Density-matrix bounds for phosphinoacetylene (H₂PCCH) as the C1–C2 bond stretches, (6e, 6o)

The model geometry is Cs, with these bond lengths in Å: C1–C2 1.22; C2–P 1.77; C1–H1 1.07; P–H2, P–H3 1.41. Angles: C2–C1–H1 180°, C1–C2–P 180°, H2–P–C2 99°, H2–P–H3 95°. From there C1–C2 is set to r = 1, 1.22, 1.5, 1.8, 2.1, 2.4 and 3 Å, the pieces moving rigidly. At each point H is the Coulomb Hamiltonian of 6 electrons in the 6 natural orbitals of a ¹A′ CASSCF/cc-pVDZ solution, with 12 inner orbitals (10 a′, 2 a″) kept full. This finite model is defined by its integrals in double precision, and its lower bounds say nothing about the continuum.

Orbitals at 1.22 Å (Cs labels; main atomic weights):
1 (a′): σ(C1–C2); C2 2p 30%, C1 2p 29%, C1 2s 21%
2 (a′): π(C1–C2); C1 2p 51%, C2 2p 49%
3 (a″): π(C1–C2); C2 2p 51%, C1 2p 48%
4 (a″): π*(C1–C2); C1 2p 51%, C2 2p 47%
5 (a′): π*(C1–C2); C 2p 97%
6 (a′): σ*(C1–C2); C1 2s 37%, C2 2s 35%

E(r) is H's lowest singlet eigenvalue, in millihartree (mEh) from −418.143 hartree. The correlation energy will mean its depth below the restricted Hartree–Fock solution of H that is reached from Φ, the closed-shell determinant of these orbitals with most weight in that state. How do the lower bounds hold up along this path, and do MP2 or coupled cluster fall below them?

Energy bounds are rounded outwards (lower ones down, upper ones up), and MP2, CCSD and CCSD(T) energies towards E. The bounds' gaps, and the percentages that follow, come from the printed numbers.

⟨H⟩ is linear in the one- and two-electron density matrices (the moments), so its minimum under conditions that every state obeys is a lower bound, here certified in interval arithmetic. The minimizing moments are called the optimum. With annihilators a, occupations n = a†a and their total N, ⟨B†B⟩ ≥ 0 for any linear combination B of monomials aa (D), a†a† (Q) or a†a (G). For aaa (T1) or a†aa (T2), the three-electron terms cancel in ⟨B†B + BB†⟩ ≥ 0. The moments are spin-invariant, and obey the sum rules ⟨X(N − 6)⟩ = ⟨XS_z⟩ = 0 for X = 1 or a†a.

Full CI gives the trial state Ψ (¹A′), which is numerically exact, so the gaps below are the lower bounds' own slack.
r | natural occupations | weight of Φ | correlation energy | E ≤
1 Å | 1.99 1.97 1.97 0.03 0.03 0.01 | 0.96 | 76.1 | 47.762
1.22 Å | 1.98 1.94 1.94 0.06 0.06 0.02 | 0.93 | 105 | −104.885
1.5 Å | 1.96 1.87 1.87 0.13 0.13 0.04 | 0.86 | 152 | −27.405
1.8 Å | 1.90 1.71 1.70 0.29 0.29 0.10 | 0.70 | 204 | 102.94
2.1 Å | 1.77 1.43 1.42 0.57 0.56 0.24 | 0.43 | 240 | 191.03
2.4 Å | 1.55 1.22 1.21 0.79 0.78 0.45 | 0.24 | 286 | 232.296
3 Å | 1.22 1.06 1.06 0.94 0.93 0.78 | 0.10 | 320 | 253.873

Lower bounds, with each gap as a share of the correlation energy:
r | DQ | DQG | DQG+T1 | DQG+T1+T2
1 Å | −234 (370%) | 44.88 (3.8%) | 46.245 (2.0%) | 47.480 (0.37%)
1.22 Å | −541 (415%) | −109.37 (4.3%) | −107.73 (2.7%) | −105.581 (0.66%)
1.5 Å | −722 (457%) | −36.50 (6.0%) | −33.08 (3.7%) | −29.219 (1.2%)
1.8 Å | −904 (494%) | 89.66 (6.5%) | 95.48 (3.7%) | 99.55 (1.7%)
2.1 Å | −1089 (533%) | 176.89 (5.9%) | 184.28 (2.8%) | 188.35 (1.1%)
2.4 Å | −1245 (517%) | 221.92 (3.6%) | 228.76 (1.2%) | 231.046 (0.44%)
3 Å | −1467 (538%) | 251.16 (0.85%) | 253.483 (0.12%) | 253.644 (0.072%)
mean seconds | 0.09 | 0.2 | 0.3 | 1.2

Next is the DQG optimum, uncertified. An eigenvalue is the least value of a condition's mean square over B with coefficients of norm 1 (– if above −10⁻⁵).
r | DQG gap | largest difference from Ψ's occupations | T1 eigenvalue | T2 eigenvalue | gap closed by T1
1 Å | 2.882 | 0.0018 | −0.0022 | −0.0028 | 47%
1.22 Å | 4.485 | 0.0054 | −0.0031 | −0.0040 | 37%
1.5 Å | 9.095 | 0.017 | −0.0060 | −0.0099 | 38%
1.8 Å | 13.28 | 0.012 | −0.022 | −0.030 | 44%
2.1 Å | 14.14 | 0.022 | −0.041 | −0.063 | 52%
2.4 Å | 10.376 | 0.061 | −0.082 | −0.11 | 66%
3 Å | 2.713 | 0.067 | −0.11 | −0.18 | 86%

At 1.22 Å, Ψ has the leading weights |222000⟩ 0.932, |211110⟩ 0.019, |220200⟩ 0.016 (digits are occupations of that point's natural orbitals, in order). The DQG optimum violates T2, for example on orbitals 1 [σ(C1–C2)], 3 [π(C1–C2)], 4, 5 [π*(C1–C2)] and 6 [σ*(C1–C2)]. Take B₁ = a†₅↓a₄↑a₃↑ and B₂ = a†₅↓a₆↑a₁↑ (braces are anticommutators).
rounded mean of | Ψ | DQG
{B₁†, B₁} = n₃↑n₄↑(1−n₅↓) + (1−n₃↑)(1−n₄↑)n₅↓ = n₅↓ + n₃↑n₄↑ − n₃↑n₅↓ − n₄↑n₅↓ | 0.0012 | 0.0012
{B₂†, B₂} = n₁↑(1−n₅↓)n₆↑ + (1−n₁↑)n₅↓(1−n₆↑) | 0.0014 | 0.0002
{B₁†, B₂} = [(1−n₅↓) + n₅↓]a†₃↑a†₄↑a₆↑a₁↑ = a†₃↑a†₄↑a₆↑a₁↑ | 0.0007 | 0.0014
In the last column the cross term's size exceeds the Cauchy–Schwarz limit √(0.0012×0.0002) = 0.0005. For B = B₁ − B₂, ⟨B†B + BB†⟩ = 0.0012 + 0.0002 − 2×0.0014 = −0.0014, against 0.0012 in Ψ. Alone, this 2×2 block gives E ≥ −109.34, closing 0.7% of the gap.

That optimum also violates T1, for example on orbitals 2, 3 [π(C1–C2)] and 4, 5 [π*(C1–C2)]. Take B₁ = a₅↑a₄↑a₃↓ and B₂ = a₅↓a₅↑a₂↑.
rounded mean of | Ψ | DQG
{B₁†, B₁} = n₃↓n₄↑n₅↑ + (1−n₃↓)(1−n₄↑)(1−n₅↑) = 1 − n₃↓ − n₄↑ − n₅↑ + n₃↓n₄↑ + n₃↓n₅↑ + n₄↑n₅↑ | 0.0075 | 0.0072
{B₂†, B₂} = n₂↑n₅↑n₅↓ + (1−n₂↑)(1−n₅↑)(1−n₅↓) | 0.0009 | −0.0003
{B₁†, B₂} = −[n₅↑ + (1−n₅↑)]a†₃↓a†₄↑a₅↓a₂↑ = −a†₃↓a†₄↑a₅↓a₂↑ | 0.0014 | 0.0027
The last column's −0.0003 for B₂ is already impossible, and the cross term makes it worse. For B = B₁ − 2B₂, ⟨B†B + BB†⟩ = 0.0072 − 4×0.0003 − 4×0.0027 = −0.0048, against 0.0055 in Ψ. Alone, this 2×2 block gains next to nothing.

At 2.1 Å, where the DQG gap is largest in mEh, Ψ has the leading weights |222000⟩ 0.431, |211110⟩ 0.119, |220200⟩ 0.114. The DQG optimum violates T2, for example on orbitals 2, 3 [π(C1–C2)], 4, 5 [π*(C1–C2)] and 6 [σ*(C1–C2)]. Take B₁ = a†₆↓a₃↑a₂↑ and B₂ = a†₆↓a₅↑a₄↑.
rounded mean of | Ψ | DQG
{B₁†, B₁} = n₂↑n₃↑(1−n₆↓) + (1−n₂↑)(1−n₃↑)n₆↓ = n₆↓ + n₂↑n₃↑ − n₂↑n₆↓ − n₃↑n₆↓ | 0.467 | 0.491
{B₂†, B₂} = n₄↑n₅↑(1−n₆↓) + (1−n₄↑)(1−n₅↑)n₆↓ | 0.073 | −0.007
{B₁†, B₂} = [(1−n₆↓) + n₆↓]a†₂↑a†₃↑a₅↑a₄↑ = a†₂↑a†₃↑a₅↑a₄↑ | −0.069 | −0.098
The last column's −0.007 for B₂ is already impossible, and the cross term makes it worse. For B = B₁ + 3B₂, ⟨B†B + BB†⟩ = 0.491 − 9×0.007 − 6×0.098 = −0.160, against 0.710 in Ψ. Alone, this 2×2 block gives E ≥ 177.10, closing 1.5% of the gap.

That optimum also violates T1, for example on orbitals 2 [π(C1–C2)], 5 [π*(C1–C2)] and 6 [σ*(C1–C2)]. Take B₁ = a₆↓a₆↑a₂↑ and B₂ = a₅↓a₅↑a₂↑.
rounded mean of | Ψ | DQG
{B₁†, B₁} = n₂↑n₆↑n₆↓ + (1−n₂↑)(1−n₆↑)(1−n₆↓) = 1 − n₂↑ − n₆↑ − n₆↓ + n₂↑n₆↑ + n₂↑n₆↓ + n₆↑n₆↓ | 0.247 | 0.236
{B₂†, B₂} = n₂↑n₅↑n₅↓ + (1−n₂↑)(1−n₅↑)(1−n₅↓) | 0.003 | −0.002
{B₁†, B₂} = [n₂↑ + (1−n₂↑)]a†₆↑a†₆↓a₅↓a₅↑ = a†₆↑a†₆↓a₅↓a₅↑ | 0.022 | 0.056
The last column's −0.002 for B₂ is already impossible, and the cross term makes it worse. For B = B₁ − 3B₂, ⟨B†B + BB†⟩ = 0.236 − 9×0.002 − 6×0.056 = −0.118, against 0.142 in Ψ. Alone, this 2×2 block gives E ≥ 177.09, closing 1.4% of the gap.

At 3 Å, Ψ has the leading weights |211110⟩ 0.112, |222000⟩ 0.105, |121101⟩ 0.085. The DQG optimum violates T2, for example on orbitals 1 [σ(C1–C2)], 2 [π(C1–C2)] and 6 [σ*(C1–C2)]. Take B₁ = a†₆↑a₂↑a₁↑ and B₂ = a†₂↓a₆↓a₁↑.
rounded mean of | Ψ | DQG
{B₁†, B₁} = n₁↑n₂↑(1−n₆↑) + (1−n₁↑)(1−n₂↑)n₆↑ = n₆↑ + n₁↑n₂↑ − n₁↑n₆↑ − n₂↑n₆↑ | 0.406 | 0.397
{B₂†, B₂} = n₁↑(1−n₂↓)n₆↓ + (1−n₁↑)n₂↓(1−n₆↓) | 0.050 | −0.014
{B₁†, B₂} = [n₁↑ + (1−n₁↑)]a†₂↑a†₂↓a₆↓a₆↑ = a†₂↑a†₂↓a₆↓a₆↑ | −0.008 | −0.137
The last column's −0.014 for B₂ is already impossible, and the cross term makes it worse. For B = B₁ + 2B₂, ⟨B†B + BB†⟩ = 0.397 − 4×0.014 − 4×0.137 = −0.207, against 0.574 in Ψ. Alone, this 2×2 block, the better of two tried, gives E ≥ 251.33, closing 6.3% of the gap.

MP2, CCSD (iterated from the CISD amplitudes) and CCSD(T) are floating-point values for the same H, on the restricted Hartree–Fock solution that Φ relaxes to. A value below a lower bound is marked with the first rung that shows it. A – means that the method was not run, the reference being too poor, or did not converge. Unmarked values lie above E.
r | HOMO–LUMO gap (hartree) | MP2 | CCSD | CCSD(T)
1 Å | 0.98 | 57.5 | 48.13 | 48.13
1.22 Å | 0.73 | −95.3 | −103.75 | −103.77
1.5 Å | 0.53 | −20.8 | −24.0 | −24.2
1.8 Å | 0.44 | 206.5 | 111.6 | 84.7 < DQG
2.1 Å | 0.40 | 379.6 | 214.6 | 106.2 < DQG
2.4 Å | 0.31 | 471.9 | – | –
3 Å | 0.17 | 473.9 | – | –
CCSD(T) is below this H's exact energy at 1.8 Å and 2.1 Å, at 2.1 Å by at least 188.35 − 106.2 = 82.15 mEh (34% of the correlation energy).

One point's lower bound and another's upper bound enclose E(3 Å) − E(1.22 Å), which the trial energies put at 358.758.
conditions | at least | at most | width over that
DQG | 251.16 − (−104.885) = 356.045 | 253.873 − (−109.37) = 363.243 | 2.0%
DQG+T1 | 253.483 − (−104.885) = 358.368 | 253.873 − (−107.73) = 361.603 | 0.90%
DQG+T1+T2 | 253.644 − (−104.885) = 358.529 | 253.873 − (−105.581) = 359.454 | 0.26%
DQG proves that 1.22 Å is the lowest of these points in this orbital space, whereas DQ cannot rule out 1 Å, 1.5 Å, 1.8 Å, 2.1 Å, 2.4 Å or 3 Å.